Casimir inequalities for a spin-(½, ½, ½, 2) Heisenberg strip with four sites, one hexagon, one octagon and one pendant spin per cell

Each cell n ∈ ℤ has spins aₙ, bₙ, cₙ and dₙ of lengths ½, ½, ½ and 2 (ħ = 1), and

H = Σₙ [aₙ·bₙ + bₙ·cₙ + aₙ·aₙ₊₁ + cₙ·cₙ₊₁ + bₙ·dₙ].

Bound the ground-state energy per cell, e, in exact rationals by adding angular momenta.

Bounds are rounded outwards (lower ones down, upper ones up), but a fraction's decimal after ≈ is rounded to the nearest. The gap and percentages come from the printed bounds.

Averaged over n, let x = ⟨aₙ·bₙ + bₙ·cₙ⟩/2, y = ⟨aₙ·aₙ₊₁ + cₙ·cₙ₊₁⟩/2 and z = ⟨bₙ·dₙ⟩, so that e = 2x + 2y + z. A block here is two groups of spins, with one coupling inside each and one between them. The pairs in a group of total length A add up to [A(A + 1) − Σs(s + 1)]/2, and groups of lengths A ≥ B have a scalar product in [−B(A + 1), AB]. A block's lowest level, averaged over its images under the lattice's symmetries, is a linear inequality on the means, and a linear program combines these.

Single bonds give x ≥ −3/4, y ≥ −3/4 and z ≥ −3/2, so e ≥ −3/2 − 3/2 − 3/2 = −9/2 = −4.5.

Blocks of three spins:
- b₁·(a₁ + c₁) ≥ −½×(1 + 1), so x ≥ −1/2 (the last optimum had −3/4).
- b₁·(c₁ + d₁) ≥ −½×(5/2 + 1), so x + z ≥ −7/4 (was −9/4).
- a₂·(a₁ + a₃) ≥ −½×(1 + 1), so y ≥ −1/2 (was −3/4).
Then e = x + (x + z) + 2y ≥ −1/2 − 7/4 − 1 = −13/4 = −3.25. An optimal point is x = −1/2, y = −1/2, z = −5/4.

Blocks of four spins:
- a₂·(a₁ + b₂ + a₃) ≥ −½×(3/2 + 1), so x + 2y ≥ −5/4 (was −3/2).
Then e = (x + 2y) + (x + z) ≥ −5/4 − 7/4 = −3. An optimal point is x = −1/4, y = −1/2, z = −3/2. Such blocks of five or six gain nothing in x, y and z alone.

All two-group blocks of up to six among nine consecutive spins (ordered a₁, b₁, c₁, d₁, a₂, …), with 18 unknowns, stay at −3.

From above, take products of blocks in which two groups at full length are coupled to their least total spin. The projection theorem gives the moments, and a bond between blocks has their product. Periods of 1 and 2 cells were searched.
- Single spins, repeated every two cells: point a₁, c₁, d₁, b₂ up and b₁, a₂, c₂, d₂ down. Then x = −1/4, y = −1/4 and z = −1, so e ≤ −2.
- Pairs, repeated every two cells: couple d₁ with b₁ to total spin 3/2, pointing up, so that ⟨b₁·d₁⟩ = −3/2, ⟨dᶻ₁⟩ = 9/5 and ⟨bᶻ₁⟩ = −3/10; likewise d₂ with b₂, pointing down; point a₁, c₁ up and a₂, c₂ down. Then x = −3/20, y = −1/4 and z = −3/2, so e ≤ −23/10 = −2.3.
- Up to five spins, repeated every two cells: couple a₁ + c₁ + d₁ (spin 3) with b₁ to total spin 5/2, pointing up, so that, for example, ⟨a₁·b₁⟩ = −1/3, ⟨b₁·d₁⟩ = −4/3, ⟨aᶻ₁⟩ = 10/21, ⟨dᶻ₁⟩ = 40/21 and ⟨bᶻ₁⟩ = −5/14; likewise a₂ + c₂ + d₂ with b₂, pointing down. Then x = −1/3, y = −100/441 and z = −4/3, so e ≤ −1082/441 ≈ −2.4535.

Numerically, locally translation-invariant density matrices on 9 spins certify e ≥ −2.966 (0.9 s for the best cluster tried), and a matrix-product state of bond dimension 32 certifies e ≤ −2.709 (2 s). The gap between the rational bounds −3 and −1082/441 is 0.546, about 20% of |e| ≈ 2.709.

The matrix-product state has x = −0.2556, y = −0.3977 and z = −1.4033 (uncertified). Its excess over −3, which includes its own error, is the sum of each inequality's slack times its multiplier:

inequality | slack | multiplier | product
x + 2y ≥ −5/4 | 0.1990 | 1 | 0.1990
x + z ≥ −7/4 | 0.0911 | 1 | 0.0911

These products, from the rounded means, add up to 0.2901.

With coupling J on the z bonds, e = 2x + 2y + Jz. Other blocks then matter too:
- b₁·(a₁ + c₁ + d₁) ≥ −½×(3 + 1), so 2x + z ≥ −2.

J | optimal x, y, z | e ≥
0 to 1/2 | −1/2, −3/8, −1 | −7/4 − J
1/2 to 4 | −1/4, −1/2, −3/2 | −3/2 − (3/2)J